Sharing the field among bonds: the XYZ model in a field on an infinite chain with bonds up to third neighbours

Each site has a spin ½ with Pauli matrices X, Y, Z, and a string is a product of these. H is the sum of h over all shifts of the site numbers. Enclose the ground-state energy per site, e₀, for
  (a) h = −5X₁X₂ − 2Y₁Y₂ − Z₁Z₂ − 8X₁X₃ − 2Y₁Y₃ − 8X₁X₄ − 2Y₁Y₄ − 20Z₁
  (b) h = −5X₁X₂ − Y₁Y₂ − Z₁Z₂ − 4X₁X₃ − 2X₁X₄ − Y₁Y₄ − Z₁
  (c) h = −10X₁X₂ − 5Y₁Y₂ − Z₁Z₂ − 9X₁X₃ − 4Y₁Y₃ − 9X₁X₄ − 4Y₁Y₄ − 36Z₁
  (d) h = −10X₁X₂ − 5Y₁Y₂ − Z₁Z₂ − 9X₁X₃ − 4Y₁Y₃ − 10X₁X₄ − 5Y₁Y₄ − Z₁Z₄ − 36Z₁

(a) Giving each term its own lowest eigenvalue, e₀ ≥ −48. On one bond, ZZ = q = ±1 is conserved, so YY = −qXX and the second Z is q times the first. That leaves two anticommuting strings, so xXX + yYY + zZZ with fields −b and −b′ has the lowest level qz − √((x − qy)² + (b + qb′)²), listed below for q = 1 and then −1. Each site's field may be divided among its bonds so as to raise the total. Split h, up to shifts, into the left sides of
  −5X₁X₂ − 2Y₁Y₂ − Z₁Z₂ − 2Z₁ − 2Z₂ ≥ min(−1 − √(3² + 4²), 1 − √(7² + 0²)) = −6
  −8X₁X₃ − 2Y₁Y₃ − 4Z₁ − 4Z₃ ≥ min(−√(6² + 8²), −√(10² + 0²)) = −10
  −8X₁X₄ − 2Y₁Y₄ − 4Z₁ − 4Z₄ ≥ −10
So e₀ ≥ −26.

Both values of q tie on every bond, as these fields are tuned to make a product state exact. With ⟨Z⟩ = 1/2 and ⟨X⟩ = √3/2 on every site, ⟨h⟩ = −21·(3/4) − 1/4 − 20·(1/2) = −26. The bounds meet, so e₀ = −26.

(b) Term by term, e₀ ≥ −15. Split h, up to shifts, into the left sides of
  −5X₁X₂ − Y₁Y₂ − Z₁Z₂ ≥ min(−1 − √(4² + 0²), 1 − √(6² + 0²)) = −5
  −4X₁X₃ ≥ min(−√(4² + 0²), −√(4² + 0²)) = −4
  −2X₁X₄ − Y₁Y₄ − (1/2)Z₁ − (1/2)Z₄ ≥ min(−√(1² + 1²), −√(3² + 0²)) = −3
So e₀ ≥ −12.

For an upper bound, take the uniform mixture with X₁X₂ = X₂X₃ = 1, repeated every two sites. Only products of the fixed strings have nonzero means, so ⟨Y₁Y₂⟩ = ⟨Z₁Z₂⟩ = ⟨Y₁Y₄⟩ = ⟨Z₁⟩ = ⟨Y₂Y₃⟩ = ⟨Z₂Z₃⟩ = ⟨Y₂Y₅⟩ = ⟨Z₂⟩ = 0, ⟨X₁X₃⟩ = ⟨X₁X₄⟩ = ⟨X₂X₄⟩ = ⟨X₂X₅⟩ = 1. The terms of h and of its shift by 1 give e₀ ≤ [−5 − 4 − 2 − 5 − 4 − 2]/2 = −11.

Hence −12 ≤ e₀ ≤ −11, a gap of 9.1% of the trial energy's depth below the spectrum's mean (at 0). A ring of 12 sites gives −11.037 (uncertified).

(c) Term by term, e₀ ≥ −78. Split h, up to shifts, into the left sides of
  −10X₁X₂ − 5Y₁Y₂ − Z₁Z₂ − 6Z₁ − 6Z₂ ≥ min(−1 − √(5² + 12²), 1 − √(15² + 0²)) = −14
  −9X₁X₃ − 4Y₁Y₃ − 6Z₁ − 6Z₃ ≥ min(−√(5² + 12²), −√(13² + 0²)) = −13
  −9X₁X₄ − 4Y₁Y₄ − 6Z₁ − 6Z₄ ≥ −13
So e₀ ≥ −40.

With ⟨Z⟩ = 2/3 and ⟨X⟩ = √5/3 on every site, ⟨h⟩ = −28·(5/9) − 4/9 − 36·(2/3) = −40. The bounds meet, so e₀ = −40.

(d) Term by term, e₀ ≥ −81. Split h, up to shifts, into the left sides of
  −10X₁X₂ − 5Y₁Y₂ − Z₁Z₂ − 6Z₁ − 6Z₂ ≥ −14
  −9X₁X₃ − 4Y₁Y₃ − 6Z₁ − 6Z₃ ≥ −13
  −10X₁X₄ − 5Y₁Y₄ − Z₁Z₄ − 6Z₁ − 6Z₄ ≥ −14
So e₀ ≥ −41.

With ⟨Z⟩ = 2/3 and ⟨X⟩ = √5/3 on every site, ⟨h⟩ = −29·(5/9) − 2·(4/9) − 36·(2/3) = −41. The bounds meet, so e₀ = −41.